27 free fermions in a polyomino of 14 squares

A B C D ·
E F G H I
J K L M N

A to N are unit squares. Spinless fermions fill the lowest 27 levels λₙ of the continuum −∇² in their union, which has hard walls. Bound each level and the total energy. How sharp is Yang's inequality?

Bounds are rounded outwards (lower ones down, upper ones up). Gaps and percentages come from the printed bounds.

With area 14, the Li–Yau bound on the sum is 2π×27²/14 ≥ 327.1. Cutting the region into rectangles, and freeing each side that isn't entirely wall, lowers every level. A rectangle's levels are π² times the sum of (half-waves/length)² along x and y:

piece | size | hard on | levels/π²
ABCDEFGHJKLM | 4×3 | left, bottom, top | (1/8)² + (1/3)² = 73/576; (3/8)² + (1/3)² = 145/576; (1/8)² + (2/3)² = 265/576; (5/8)² + (1/3)² = 289/576; (3/8)² + (2/3)² = 337/576; (5/8)² + (2/3)² = 481/576; (7/8)² + (1/3)² = 505/576; (1/8)² + 1 = 65/64; (3/8)² + 1 = 73/64; (7/8)² + (2/3)² = 697/576; (9/8)² + (1/3)² = 793/576; (5/8)² + 1 = 89/64; (9/8)² + (2/3)² = 985/576; (7/8)² + 1 = 113/64; (1/8)² + (4/3)² = 1033/576; (3/8)² + (4/3)² = 1105/576; (11/8)² + (1/3)² = 1153/576; (5/8)² + (4/3)² = 1249/576; (9/8)² + 1 = 145/64; (11/8)² + (2/3)² = 1345/576; (7/8)² + (4/3)² = 1465/576; (13/8)² + (1/3)² = 1585/576; (1/8)² + (5/3)² = 1609/576; too high: (11/8)² + 1 = 185/64
IN | 1×2 | right, bottom, top | (1/2)² + (1/2)² = 1/2; (1/2)² + 1 = 5/4; (1/2)² + (3/2)² = 5/2; (3/2)² + (1/2)² = 5/2; too high: (3/2)² + 1 = 13/4

Hard partitions raise every level:

piece | size | levels/π²
ABCDEFGHJKLM | 4×3 | (1/4)² + (1/3)² = 25/144; (1/2)² + (1/3)² = 13/36; (1/4)² + (2/3)² = 73/144; (3/4)² + (1/3)² = 97/144; (1/2)² + (2/3)² = 25/36; (3/4)² + (2/3)² = 145/144; (1/4)² + 1 = 17/16; 1 + (1/3)² = 10/9; (1/2)² + 1 = 5/4; 1 + (2/3)² = 13/9; (3/4)² + 1 = 25/16; (5/4)² + (1/3)² = 241/144; (1/4)² + (4/3)² = 265/144; 1 + 1 = 2; (5/4)² + (2/3)² = 289/144; (1/2)² + (4/3)² = 73/36; (3/4)² + (4/3)² = 337/144; (3/2)² + (1/3)² = 85/36; (5/4)² + 1 = 41/16; (3/2)² + (2/3)² = 97/36; 1 + (4/3)² = 25/9; (1/4)² + (5/3)² = 409/144; (1/2)² + (5/3)² = 109/36; (7/4)² + (1/3)² = 457/144; (3/2)² + 1 = 13/4; too high: (3/4)² + (5/3)² = 481/144
IN | 1×2 | 1 + (1/2)² = 5/4; 1 + 1 = 2; 1 + (3/2)² = 13/4; too high: 2² + (1/2)² = 17/4

Crouzeix–Raviart levels μₙ on triangles of diameter at most h give 1/λₙ ≤ 1/μₙ + (0.1893h)² (Liu). This proves λ₂₉ ≥ 31.9, which lets the Lehmann–Goerisch method turn 28 piecewise polynomial Ritz functions into lower bounds. Level by level, there are four lower bounds and two upper ones:

n | ≥ cut | ≥ enclosing 5×3 box | ≥ Liu | ≥ Lehmann | ≤ Ritz | ≤ partitioned
1 | 1.25 | 1.49 | 1.60 | 1.60995 | 1.60996 | 1.72
2 | 2.48 | 2.67 | 3.04 | 3.05505 | 3.05507 | 3.57
3 | 4.54 | 4.64 | 4.77 | 4.78266 | 4.78267 | 5.01
4 | 4.93 | 4.78 | 5.20 | 5.22269 | 5.22270 | 6.65
5 | 4.95 | 5.96 | 6.66 | 6.68383 | 6.68384 | 6.86
6 | 5.77 | 7.41 | 7.64 | 7.67013 | 7.67014 | 9.94
7 | 8.24 | 7.93 | 9.62 | 9.67320 | 9.67322 | 10.49
8 | 8.65 | 10.26 | 10.35 | 10.40774 | 10.40775 | 10.97
9 | 10.02 | 10.70 | 10.97 | 11.02829 | 11.02830 | 12.34
10 | 11.25 | 10.96 | 11.73 | 11.79424 | 11.79425 | 12.34
11 | 11.94 | 11.44 | 13.10 | 13.17679 | 13.17681 | 14.26
12 | 12.33 | 13.42 | 14.30 | 14.38321 | 14.38323 | 15.43
13 | 13.58 | 14.25 | 15.58 | 15.69753 | 15.69755 | 16.52
14 | 13.72 | 15.30 | 16.13 | 16.23160 | 16.23162 | 18.17
15 | 16.87 | 16.18 | 17.95 | 18.11099 | 18.11101 | 19.74
16 | 17.42 | 17.94 | 18.91 | 19.06550 | 19.06554 | 19.74
17 | 17.70 | 18.59 | 19.60 | 19.73920 | 19.73921 | 19.81
18 | 18.93 | 19.12 | 19.65 | 19.83211 | 19.83215 | 20.02
19 | 19.75 | 19.73 | 21.10 | 21.31946 | 21.31953 | 23.10
20 | 21.40 | 20.44 | 22.22 | 22.43553 | 22.43563 | 23.31
21 | 22.36 | 21.09 | 23.98 | 24.19613 | 24.19639 | 25.30
22 | 23.04 | 23.73 | 24.66 | 24.92233 | 24.92260 | 26.60
23 | 24.67 | 23.86 | 25.48 | 25.75886 | 25.75921 | 27.42
24 | 24.67 | 24.08 | 27.14 | 27.46950 | 27.47003 | 28.04
25 | 25.10 | 26.36 | 27.60 | 27.97659 | 27.97699 | 29.89
26 | 27.15 | 27.41 | 28.09 | 28.40903 | 28.41011 | 31.33
27 | 27.56 | 27.81 | 29.28 | 29.60615 | 29.60860 | 32.08

Below, bracketing sums the cut and partitioned columns, and the finer Liu row and the last row sum theirs. The other rows are separate runs. Rows with a polynomial degree use Lehmann–Goerisch and Ritz, on meshes that are plain or graded towards the re-entrant corners. Liu's totals are compared with the last upper bound.

method | size | total ≥ | total ≤ | gap/upper | time
bracketing | 2 and 2 pieces | 400 | 471 | 15% | –
Liu, h = 0.35 | 640 edges | 387.3 | – | 12% | 90 ms
Liu, h = 0.088 | 10624 edges | 436.3 | – | 0.90% | 2.5 s
degree 2 | 193 functions | 340 | 458 | 26% | 50 ms
degree 3 | 457 functions | 435.2 | 441.2 | 1.4% | 80 ms
degree 3, graded | 559 functions | 435.8 | 441.1 | 1.2% | 0.1 s
degree 5, graded | 1901 functions | 440.2582 | 440.2642 | 0.0014% | 0.3 s

In the plane, Yang's second inequality limits each level to three times the mean of those before it. For n = 2 to 27, the Ritz values make that at most 4.83, 7.00, 9.45, 11.1, 12.9, 14.6, 16.6, 18.5, 20.1, 21.6, 23.3, 24.9, 26.6, 28.2, 30.0, 31.7, 33.3, 34.7, 36.3, 37.8, 39.5, 41.1, 42.7, 44.3, 45.9, 47.4. It comes closest at n = 3, where Lehmann's bound is 68% of the limit.